A two-dimensional donor in a disc with a magnetic field and a Robin wall: Temple and Lehmann bounds

In effective atomic units, H = ½(−i∇ + A)² − 1/r acts in the 2D continuum region r < 0.5, with ∂ψ/∂r = −2ψ at r = 0.5. The vector potential A_φ = 8r describes a uniform field B = 16. States go as e^(imφ). Enclose E, the lowest level with m = 0. Levels are counted within that sector.

Bounds, including intermediate ones, are rounded outwards (lower ones down, upper ones up). Gaps and percentages come from the printed numbers.

If E < ρ ≤ E₂, the second level, then (H − E)(H − ρ) ≥ 0. That gives Temple's E ≥ ⟨H⟩ − variance/(ρ − ⟨H⟩) whenever ⟨H⟩ < ρ. Here ½(m/r + A_φ)² = 32r². A polynomial with one node whose local energy Hψ/ψ is proved to exceed 28.5 shows that E₂ does too. Rounding down, take ρ = 28.

Put r = ½x and write the radial function as f(x). On 0 < x < 1,
  Hf = [−2x f″ − 2f′ − (2 − 8x³)f]/x.
The measure is x dx, and f needs f′(1) = −f(1). In two dimensions ⟨H²⟩ diverges without the cusp f′(0) = −f(0), so that is imposed too. The first three basis functions are
  f₁ = 3 − 3x + x²,  Hf₁ = −2 − 2x + 24x² − 24x³ + 8x⁴
  f₂ = 4x² − 3x³,  Hf₂ = −32 + 46x + 6x² + 32x⁴ − 24x⁵
  f₃ = 5x³ − 4x⁴,  Hf₃ = −90x + 118x² + 8x³ + 40x⁵ − 32x⁶
i, j | ⟨fᵢ, fⱼ⟩ | ⟨fᵢ, Hfⱼ⟩ | ⟨Hfᵢ, Hfⱼ⟩
1, 1 | 73/60 | 33/35 | 307/105
1, 2 | 113/210 | 14/15 | 6722/385
2, 2 | 61/168 | 451/105 | 21367/165
1, 3 | 3/7 | 272/315 | 66422/3465
2, 3 | 53/168 | 2164/495 | 1332439/9009
3, 3 | 101/360 | 3281/693 | 8832311/45045

Alone, f₁ has ⟨H⟩ = 396/511 ≈ 0.77495 and variance 1.803. Subtracting 1.803/27.23 ≈ 0.06621 gives E ≥ 0.7087.
The 2×2 secular equation 53703ε² − 1610100ε + 1121440 = 0 has roots 0.71349 and 29.269 (rounded up), so E ≤ 0.71349. Lehmann's vector, which maximizes the Temple bound, is near
  f = 9f₁ − f₂ = 27 − 27x + 5x² + 3x³,
  Hf = 14 − 64x + 210x² − 216x³ + 40x⁴ + 24x⁵,
with ⟨H⟩ = 53648/74951 ≈ 0.71577 and variance 0.07101. Subtracting 0.07101/27.28 ≈ 0.00260 gives E ≥ 0.71317.
The 3×3 secular equation ε³ − 128.613ε² + 2930.39ε − 2025.25 ≈ 0 has roots 0.71333, 28.589 and 99.312 (rounded up), so E ≤ 0.71333. Lehmann's vector is near
  f = 47f₁ − 7f₂ + f₃ = 141 − 141x + 19x² + 26x³ − 4x⁴,
  Hf = 130 − 506x + 1204x² − 1120x³ + 152x⁴ + 208x⁵ − 32x⁶,
with ⟨H⟩ ≈ 0.7136376 and variance 0.011321. Subtracting 0.011321/27.286 ≈ 0.0004149 gives E ≥ 0.713222.

More polynomials close the gap, which is given relative to Δ = E₂ − E ≈ 27.9:
functions | Ritz upper | Temple with Ritz's vector | Lehmann lower | gap/Δ | seconds
1 | 0.775 | 0.708 | 0.708 | 0.0024 | 0.003
2 | 0.71349 | 0.71274 | 0.71318 | 1.1e-5 | 0.004
3 | 0.71333 | 0.71320 | 0.71322 | 3.9e-6 | 0.005
4 | 0.713316 | 0.713278 | 0.713282 | 1.2e-6 | 0.006
6 | 0.7133134236 | 0.7133134212 | 0.7133134215 | 7.5e-11 | 0.009

At ρ = 28, raising the lower bound from 0.71322 to 0.7133134215 closes 85% of the 3-function gap.

Local-energy bounds on the same level as the outer wall moves:
outer wall's r | lower | upper
0.35 | −0.442 | −0.441
0.45 | 0.333 | 0.334
0.5 | 0.713 | 0.714
0.65 | 1.622 | 1.623
The level crosses zero between r = 0.35 and 0.45.
Enlarging the cavity from 0.35 to 0.45 raises the level, which couldn't happen with ψ = 0 on that wall.